Local-energy lower bounds in the M = 0⁺ sector of charges −3, −1, +5 with masses 3, 1, 12 in a plane

Particles 1, 2 and 3 have charges −3, −1, +5 and masses 3, 1, 12, and move in a continuous plane, with 1/r potentials. With ħ = 1,
H = p₁²/6 + p₂²/2 + p₃²/24 − 15/r₁ − 5/r₂ + 3/r₁₂,
where r₁ and r₂ are measured from particle 3 and p₃ = −p₁ − p₂.
The M = 0⁺ sector has angular momentum 0 and even parity under reflection. Its continuum starts at E∞ = −1080, the 1s energy of the pair (1, 3), whose reduced mass is 2.4. Bound the bottom E₁ of its spectrum from below without knowing any higher level, with gaps relative to the binding energy B = E∞ − E₁.

Bounds and the final range are rounded outwards (lower ends down, upper ends up). Gaps come from the printed numbers.

Barta's inequality. Take φ = exp(−S), which needn't be normalizable. Writing ψ = φf gives ⟨H⟩ = ∫ |φ|² Σᵢ|∇ᵢf|²/(2mᵢ) + ⟨Hφ/φ⟩, so E₁ is at least the infimum of the local energy Hφ/φ = V + Σᵢ(ΔᵢS − |∇ᵢS|²)/(2mᵢ). The poles of the potential V cancel if S's slope in each distance is exactly that pair's reduced mass times its attraction, divided by ½ (in a plane), here 2.4 × 15/0.5, (12/13) × 5/0.5 and −0.75 × 3/0.5. That gives S₀ = 72r₁ + (120/13)r₂ − 4.5r₁₂ and, with θᵢ the angle at particle i,
Hφ/φ = −29631/26 + 108 cos θ₁ + (540/13) cos θ₂ − (720/13) cos θ₃.
This is least on a straight line, since a stationary triangle would need all three cosines' coefficients to share a strict sign. With particle 1, 2 or 3 in the middle it is −1261.5, −29343/26 or −24303/26, so E₁ ≥ −1261.5. Dropping the repulsion and p₃² gives −1400, which is worse. From above, 111 Hylleraas terms give E₁ ≤ −1087.813, which sets the scale B ≈ 7.813.

Cubic corrections. Take S = S₀ + P/(ℓ² + r₁² + r₂²) with ℓ = 0.03, where the cubic P leaves those slopes unchanged wherever two particles meet. Hφ/φ is concave in P, so the best P solves a convex problem. Its terms were dropped one at a time, always the one least missed on a sample of triangles. The table admits them in the reverse order, and gives the best bound so far:
term added | E₁ ≥ | gap/B
r₂(r₁² − r₁₂²) | −1261.5 | 22
r₁₂² | −1216 | 16
r₁³ | −1131.7 | 5.6
[r₁r₂(r₁ + r₂ − r₁₂) + r₁₂(r₁² + r₂²)/2] | −1123.5 | 4.6
r₁(r₂² − r₁₂²) | −1122.7 | 4.5
r₂³ | −1121.5 | 4.3
r₁₂³ | −1112.4 | 3.1
r₂² | −1106.5 | 2.4
r₁² | −1103.4 | 2.0
r₁₂(r₁² − r₂²) | −1102.9 | 1.9
With all the terms, ℓ = 0.01 gives −1109.1, ℓ = 0.06 gives −1111.6 and ℓ = 0.2 gives −1146.5.

Certificates. Clearing denominators turns Hφ/φ − E into a polynomial of degree 11, and its Bernstein coefficients are checked to be nonnegative on boxes of size and shape that cover all triangles, however large. With P's coefficients rounded, which can cost a little,
P = 0.064r₁₂² − 3.5r₁³ − 2.6r₂(r₁² − r₁₂²) proves E₁ ≥ −1132.6;
P = 0.0332r₂² + 0.0309r₁₂² − 7.27r₁³ − 2.53r₂³ − 1.41r₁₂³ − 2.08r₁(r₂² − r₁₂²) − 3.99r₂(r₁² − r₁₂²) + 4.26[r₁r₂(r₁ + r₂ − r₁₂) + r₁₂(r₁² + r₂²)/2] proves E₁ ≥ −1106.7. On a few triangles, the local energy of S₀ compares as follows with that for the last P, whose three parts use the unrounded slopes:
r₁, r₂, r₁₂ | Hφ/φ for S₀ | S's three slopes | V | terms linear in S | quadratic term | Hφ/φ
0.01, 0.02, 0.01 | −1262 | 70.9, 9.06, −2.77 | −1450 | 1565 | −1191 | −1076
0.02, 0.01, 0.01 | −1129 | 67.3, 10.3, −3.04 | −950.00 | 1089.74 | −1026.28 | −886.54
0.02, 0.03, 0.04 | −1015 | 68.4, 9.82, −0.490 | −842 | 798 | −1001 | −1045
0.02, 0.1, 0.1 | −1094 | 71.2, 5.95, 1.31 | −770 | 764 | −1090 | −1096
0.03, 0.04, 0.05 | −1042 | 66.9, 9.70, −0.109 | −565.0 | 518.7 | −981.5 | −1027.8
0.04, 0.05, 0.01 | −1262 | 67.6, 9.80, −3.29 | −175 | 249 | −1110 | −1036
0.05, 0.02, 0.04 | −1089 | 63.9, 11.9, −1.26 | −475.00 | 601.31 | −949.76 | −823.45
0.06, 0.08, 0.1 | −1042 | 65.7, 9.44, 0.411 | −283 | 244 | −957 | −996

What holds the cubic bound down at ℓ = 0.03. The dual optimum (uncertified) is a distribution over the triangles where Hφ/φ is least. Each row merges nearby triangles and shows the heaviest:
weight | r₁, r₂, r₁₂
47% | infinitely large, as 0.01 : 1.00 : 0.99
35% | 0.0143, 0.0589, 0.0676
8% | 0.0037, 0.0387, 0.0350 (flat)
5% | 0.0124, 0.0124, ≈ 0 (flat)
3% | infinitely large, as 0.91 : 1.00 : 0.09 (flat)
1% | infinitely large, as 0.74 : 1.00 : 0.26 (flat)
1% | all others

Higher degrees. Take S = S₀ + P/(ℓ² + r₁² + r₂²)ⁿ, with P of degree 2n + 1 and ℓ from a coarse scan:
n | coefficients | ℓ | E₁ ≥ | gap/B | seconds
1 | 10 | 0.03 | −1102.9 | 1.9 | 0.9
2 | 40 | 0.02 | −1089.85 | 0.26 | 7
3 | 98 | 0.03 | −1088.243 | 0.055 | 40
So −1088.243 ≤ E₁ ≤ −1087.813. The binding energy lies between 7.813 and 8.243.